A donor off centre in a square quantum well in a magnetic field

An electron between hard walls at z = 0 and 1 has H = ½(p + A)² − 1/r, with r measured from z = 0.25 on the axis, and A = 0.25(−y, x), in effective atomic units. In the continuum, enclose E, the lowest level with L_z = 0, measured from ½π² + 0.25.

Bounds are rounded outwards (lower ones down, upper ones up), with the costs Δ rounded down, and θ and the lowest K up. Percentages come from the printed bounds, and the one after “at most” is rounded up.

With ρ the distance in the plane, 1/r ≤ 1/ρ, and dropping the diamagnetic term gives the two-dimensional level n = 1/2, E ≥ −2 − 0.25, the last term being B(L_z − 1)/2.

Subband n is sin(nπz). The next six subbands, 2, 3, 4, 5, 6 and 7, cost 3, 8, 15, 24, 35 and 48 times ½π² more than the lowest, or at least Δ = 14.8, 39.4, 74, 118, 172 and 236. Hydrogen's ground state and the diamagnetic inequality give ⟨1/r⟩ ≤ √(2⟨K⟩) for the whole kinetic energy K. The ratio of that bound to K's excess over the threshold falls as K grows. So in the higher subbands it is greatest at their lowest K, about 20, where it's √40/14.8 ≤ θ = 0.43. So 0.57Δ is left after the attraction. Let V(ρ) be the elements of 1/r from the lowest subband, with V₁ the diagonal one. Keeping that subband alone, the planar well of depth V₁ bounds E from above. Completing a square with each higher subband's remaining cost gives the deeper well W = V₁ + ΣV²/(0.57Δ), which bounds it from below. The table shows three of the V. Its W sums five, unrounded, and charges the rest of the variance to the sixth Δ.
ρ | 1/ρ | V₁ | V to 2 | V to 3 | V to 4 | variance of 1/r | W | 0.63/ρ + 0.51 + 0.03125ρ²
0.04 | 25.0 | 6.39 | 4.5 | 1.7 | −0.65 | 33 | 9.07 | 16.3
0.06 | 16.7 | 5.59 | 3.5 | 1.1 | −0.57 | 17 | 7.13 | 11.0
0.1 | 10.0 | 4.58 | 2.3 | 0.45 | −0.42 | 6.3 | 5.23 | 6.81
0.2 | 5.00 | 3.26 | 1.0 | 0.0012 | −0.18 | 1.2 | 3.39 | 3.66
0.4 | 2.50 | 2.07 | 0.33 | −0.065 | −0.031 | 0.11 | 2.09 | 2.09
0.6 | 1.67 | 1.50 | 0.14 | −0.039 | −0.0048 | 0.020 | 1.51 | 1.57
0.9 | 1.11 | 1.06 | 0.050 | −0.017 | 7.1e-4 | 0.0028 | 1.06 | 1.24
1 | 1.00 | 0.958 | 0.038 | −0.014 | 9.1e-4 | 0.0016 | 0.958 | 1.17
2 | 0.500 | 0.494 | 0.0054 | −0.0022 | 3.4e-4 | 3.4e-5 | 0.494 | 0.950
The last column is proved to exceed W, so E ≥ −0.25 − 0.51 − 0.63²/(2·0.5²) ≥ −1.56. The mean squared separation along z is 1·(7/48 − 0.5/π²) ≈ 0.0952, so far out V₁ ≈ 1/ρ − 0.0476/ρ³.

Fine staircases put V₁'s level between −1.1715 and −1.1666, so E ≤ −1.1666. All the V² add up to the variance of 1/r in the lowest subband, so W's sum can stop after a few terms, with the remainder charged to the next Δ:
terms | next Δ | lower | gap/binding | seconds
0 | 14.8 | −1.2621 | 8.2% | 0.4
1 | 39.4 | −1.2393 | 6.2% | 0.4
2 | 74 | −1.2341 | 5.8% | 0.4
3 | 118 | −1.2320 | 5.6% | 0.5
5 | 236 | −1.2308 | 5.5% | 0.5
So one subband misses at most 5.6% of the binding energy, which is taken at the upper bound. The staircases' own error is 7.6% of the last gap.

The one-subband state has ⟨ρ⟩ ≈ 0.831 and ⟨V₁⟩ ≈ 1.55, and ⟨V²⟩/Δ is 0.43/14.8 ≈ 0.029 for 2, 0.036/39.4 ≈ 9.1e-4 for 3, 0.010/74 ≈ 1.4e-4 for 4, 0.047/118 ≈ 4.0e-4 for 5 and 0.042/172 ≈ 2.4e-4 for 6 (uncertified).

Moving the donor (at the centre only odd n couple):
its z | θ | lower | upper | gap/binding
0.5 | 0.24 | −1.4309 | −1.4008 | 2.1%
0.375 | 0.43 | −1.3924 | −1.3297 | 4.7%
0.25 | 0.43 | −1.2308 | −1.1666 | 5.5%
0.125 | 0.43 | −1.0283 | −0.9997 | 2.9%
0 | 0.43 | −0.8826 | −0.8720 | 1.2%
−0.25 | 0.43 | −0.71220 | −0.70845 | 0.53%